The first gap of the optical superlattice cos 2x − 0.8 cos 6x − 0.8 cos 8x

An atom on the infinite line has H = −d²/dx² + V with V = cos 2x − 0.8 cos 6x − 0.8 cos 8x, of period π, in recoil units. Bound the gap between bands 1 and 2.

Bounds are rounded outwards (lower ones down, upper ones up). Percentages, and bounds on the gap for this V, come from the printed numbers.

V is even, so by Floquet theory gap n lies between the levels aₙ and bₙ that grow out of cos nx and sin nx. Here they are a₁ and b₁, of antiperiod π. Subdividing the period proves V ≥ v = −1.23, against −2.6 from the amplitudes alone.

a₁ is the lowest level among cos x, cos 3x, cos 5x, …, where
V cos x = 0.5 cos x + 0.5 cos 3x − 0.4 cos 5x − 0.8 cos 7x − 0.4 cos 9x
V cos 3x = 0.5 cos x − 0.4 cos 3x + 0.1 cos 5x − 0.4 cos 9x − 0.4 cos 11x
V cos 5x = −0.4 cos x + 0.1 cos 3x + 0.5 cos 7x − 0.4 cos 11x − 0.4 cos 13x
Twice the mean of f(H − E)g, for f and g up to cos 5x, is the matrix

  [1.5 − E, 0.5, −0.4]
  [0.5, 8.6 − E, 0.1]
  [−0.4, 0.1, 25 − E]

At E = 1.458 its pivots in Gaussian elimination (exact in sign) are 0.0420, 1.19 and −0.138. As one is negative, min–max gives a₁ < 1.458. On the omitted waves H − E ≥ q² + v − E, where q ≥ 7 is the wave number. So the Schur complement is at least the matrix minus Σ uuᵀ/(q² + v − E), with u each wave's column of couplings. For the lower bound take E = 1.442:

omitted | u | denominator
cos 7x | (−0.8, 0, 0.5) | 49 − 1.23 − 1.442 = 46.328
cos 9x | (−0.4, −0.4, 0) | 81 − 1.23 − 1.442 = 78.328
cos 11x | (0, −0.4, −0.4) | 121 − 1.23 − 1.442 = 118.328
cos 13x | (0, 0, −0.4) | 169 − 1.23 − 1.442 = 166.328

The entries that change are
(1, 1): 0.058 − 0.64/46.328 − 0.16/78.328 ≈ 0.042143
(1, 2): 0.5 − 0.16/78.328 ≈ 0.497957
(1, 3): −0.4 + 0.4/46.328 ≈ −0.391366
(2, 2): 7.158 − 0.16/78.328 − 0.16/118.328 ≈ 7.154605
(2, 3): 0.1 − 0.16/118.328 ≈ 0.098648
(3, 3): 23.558 − 0.25/46.328 − 0.16/118.328 − 0.16/166.328 ≈ 23.550290

The pivots become 0.0421, 1.27 and 2.36. As none is negative, a₁ ≥ 1.442.

b₁ is the lowest level among sin x, sin 3x, sin 5x, …, where
V sin x = −0.5 sin x + 0.5 sin 3x + 0.4 sin 5x − 0.4 sin 9x
V sin 3x = 0.5 sin x + 0.4 sin 3x + 0.9 sin 5x − 0.4 sin 9x − 0.4 sin 11x
V sin 5x = 0.4 sin x + 0.9 sin 3x + 0.5 sin 7x − 0.4 sin 11x − 0.4 sin 13x
Up to sin 5x the matrix is

  [0.5 − E, 0.5, 0.4]
  [0.5, 9.4 − E, 0.9]
  [0.4, 0.9, 25 − E]

At E = 0.468 its pivots are 0.0320, 1.12 and −6.04. As one is negative, b₁ < 0.468. For the lower bound take E = 0.465:

omitted | u | denominator
sin 7x | (0, 0, 0.5) | 49 − 1.23 − 0.465 = 47.305
sin 9x | (−0.4, −0.4, 0) | 81 − 1.23 − 0.465 = 79.305
sin 11x | (0, −0.4, −0.4) | 121 − 1.23 − 0.465 = 119.305
sin 13x | (0, 0, −0.4) | 169 − 1.23 − 0.465 = 167.305

The entries that change are
(1, 1): 0.035 − 0.16/79.305 ≈ 0.03298247
(1, 2): 0.5 − 0.16/79.305 ≈ 0.49798247
(2, 2): 8.935 − 0.16/79.305 − 0.16/119.305 ≈ 8.93164137
(2, 3): 0.9 − 0.16/119.305 ≈ 0.89865890
(3, 3): 24.535 − 0.25/47.305 − 0.16/119.305 − 0.16/167.305 ≈ 24.52741771

The pivots become 0.0330, 1.41 and 0.972. As none is negative, b₁ ≥ 0.465.

So 0.974 ≤ a₁ − b₁ ≤ 0.993. With other numbers of waves in each sector:

waves | b₁ | a₁ | uncertainty/gap | time
1 | [0.456, 0.501] | [1.437, 1.501] | 11% | 2 ms
2 | [0.4649, 0.4720] | [1.442, 1.465] | 3.1% | 3 ms
3 | [0.4652, 0.4671] | [1.442, 1.458] | 1.8% | 2 ms
4 | [0.4652, 0.4671] | [1.4431, 1.4449] | 0.38% | 2 ms
5 | [0.4652338, 0.4652416] | [1.4431961, 1.4432022] | 0.0014% | 2 ms
6 | [0.46523398, 0.46523420] | [1.4431961, 1.4431977] | 0.00019% | 2 ms

The gap therefore lies in [0.97796190, 0.97796372].

A band's Wannier function is centred on x = 0 if its two edges have the same parity, and on π/2 otherwise (Kohn, Zak). Certified with up to 24 waves, and rounded outwards:

band | bottom | top | centre
1 | a₀ ≥ −0.14 | b₁ ≤ 0.47 | π/2
2 | a₁ ≥ 1.44 | b₂ ≤ 3.93 | π/2
3 | a₂ ≥ 4.10 | a₃ ≤ 8.64 | 0

Changing one amplitude:

amplitude of cos 8x | a₁ − b₁
0.8 | [1.00, 1.01]
0 | [0.990, 0.991]
−0.4 | [0.984, 0.985]
−0.8 | [0.977, 0.978]
−1.6 | [0.965, 0.966]
−2.4 | [0.952, 0.953]